Weighted clusters for the spin-1 Heisenberg model on the trillium lattice

Spins 1 sit on the infinite trillium lattice (a chiral cubic net with three triangles at each site). Its 3D cell has four sites (A1 to A4), and A2(0,0,−1) is A2 shifted by (0,0,−1) cells. Each cell's twelve bonds are equivalent, with J = 1: A1–A2, A1–A2(0,0,−1), A1–A3, A1–A3(0,1,0), A1–A4, A1–A4(1,0,0), A2–A3, A2–A3(1,0,0), A2–A4(1,0,1), A2–A4(1,−1,1), A3–A4(0,−1,0), A3–A4(0,−1,1).
H = Σ J Sᵢ·Sⱼ counts each bond once, with ħ = 1. Bound the ground-state energy per site, e.

Bounds are rounded outwards (lower ones down, upper ones up), and a tiny safety margin can shift even round values. Gaps and percentages come from the printed numbers.

Let c be the mean of ⟨S·S⟩ over the bonds. Then e = 3c. Adding angular momenta shows 3c ≥ −3 on a triangle (A1, A2, A3). Multiplying by 1 gives e ≥ −3.0000.

Any state bounds e from above. These repeat a unit along the given cell vectors, perhaps with commuting or disjoint gates on top, so that interval arithmetic can evaluate them on the infinite lattice.
optimized unit | repeated by | e ≤
twelve unentangled spins | (1,0,0) (0,1,0) (0,0,3) | −1.5 + 10⁻⁶
twelve spins with 36 commuting gates exp(−iθSᶻSᶻ), one a bond, in local axes | (1,0,0) (0,1,0) (0,0,3) | −1.7623
one 7-site and one 5-site cluster | (1,0,0) (0,1,0) (0,0,3) | −1.6244
one 7-site and one 5-site cluster joined by four 3-site gates | (1,0,0) (0,1,0) (0,0,3) | −1.7252

For Anderson's cluster bound, spread one cell's total coupling, 12 for c, over the matching terms in a cluster, to make an operator W. Averaged over its symmetry copies, ⟨W⟩ = 4e in the ground state, so e ≥ λ/4 for its lowest eigenvalue λ. The weights can be tuned, and other terms added with weights that cancel over equivalent places, since neither changes that average. These are six of 42 clusters tried with tuned weights, each the best trade-off of bound and simplicity in its size range, except V, picked as a weaker contrast:
I, A1 with three of its six neighbours: A1, A2(0,0,−1), A4(1,0,0), A2
II, A1 with four of its six neighbours: A1, A2(0,0,−1), A4(1,0,0), A2, A3
III, A1 with its six neighbours: A1, A2, A3, A4, A2(0,0,−1), A3(0,1,0), A4(1,0,0)
IV, A1 with its six neighbours and one further site: A1, A2(0,0,−1), A4(1,0,0), A2, A3, A3(0,1,0), A4, A2(−1,0,−1)
V, a pentagon with three of its 15 neighbours: A1, A3, A2(−1,0,0), A1(−1,0,0), A4, A4(0,−1,1), A4(0,−1,0), A4(0,0,1)
VI, A1 with its six neighbours and two further sites: A1, A2(0,0,−1), A4(1,0,0), A2, A3, A3(0,1,0), A4, A2(−1,0,−1), A3(0,0,−1)

The table has certified lower bounds on e, with the number of free weights in brackets. The gap is from a row's best bound to the best trial state's energy, relative to that energy's magnitude, 1.7623.
cluster | sites | bonds | equal weights | tuned weights | added pair terms | added four-site terms | gap | seconds
I | 4 | 4 | −3.0001 | −2.8108 (3) | −2.5432 (6) | none free | 44% | <0.1
II | 5 | 6 | −2.5001 | −2.4001 (2) | −2.3022 (4) | none free | 31% | 0.1
III | 7 | 9 | −2.3334 | −2.2001 (1) | −2.0884 (2) | none free | 19% | 0.1
IV | 8 | 10 | −2.5426 | −2.2001 (9) | −2.0832 (44) | −2.0789 (134) | 18% | 9
V | 8 | 9 | −3.3460 | −2.6661 (4) | −2.3755 (20) | −2.3461 (34) | 33% | 2
VI | 9 | 12 | −2.7419 | −2.2001 (11) | −2.0815 (60) | not run | 18% | 13
On IV, tuned weights close 44% of the gap from −2.5426, added pair terms 15% and added four-site terms 0.55%. The 7 sites of III beat the 8 of V by 0.2577.

Number the sites of III from 1 to 7. Each row's terms share its weight evenly.
for | terms | equal weight | mean in a ground state of that W | tuned weight
c | 1–2, 1–3, 1–4, 1–5, 1–6, 1–7 | 8 | −0.452 | 9.6
c | 2–3, 4–6, 5–7 | 4 | −1.429 | 2.4
Equal weights let c be −1.429 on 2–3 but −0.452 on the equivalent 1–2. Tuning gives these two terms the weights 0.80 and 1.6, and both means become −0.733 in a mixture of the tuned W's lowest states. For total Sᶻ = 3, 4, 5, 6, 7, W's lowest levels are −8.8000, −8.8000, −8.8000, 0.8000, 12.0000, and no other sector goes below the least of them. With these rounded weights, interval Cholesky factorization proves W ≥ −8.8001, so e ≥ −2.2001.

That optimum still tells apart operators that the lattice makes equivalent. Added terms equalize the set below.
added terms | mean beforehand | weight
(S·S)² on 1–2, 1–3, 1–4, 1–5, 1–6, 1–7 | 1.573 | 0.809
(S·S)² on 2–3, 4–6, 5–7 | 1.000 | −0.809
The two earlier weights are now 9.831, 2.169. With this rounding, W ≥ −8.3544, so e ≥ −2.0886, a gain of 0.1115. The table's −2.0884 comes from a separate certificate, with the weights tuned to seven decimals.

The best lower bound is the table's entry for IV with added four-site terms, whose certificate isn't printed. So −2.0789 ≤ e ≤ −1.7623, which is 0.2623 to 0.5789 below the unentangled state's −1.5. Diagonalizing 12 sites with periods (1,1,−1) (1,0,1) (0,1,1) gives an uncertified −1.5253, which the upper bound rules out for the infinite lattice.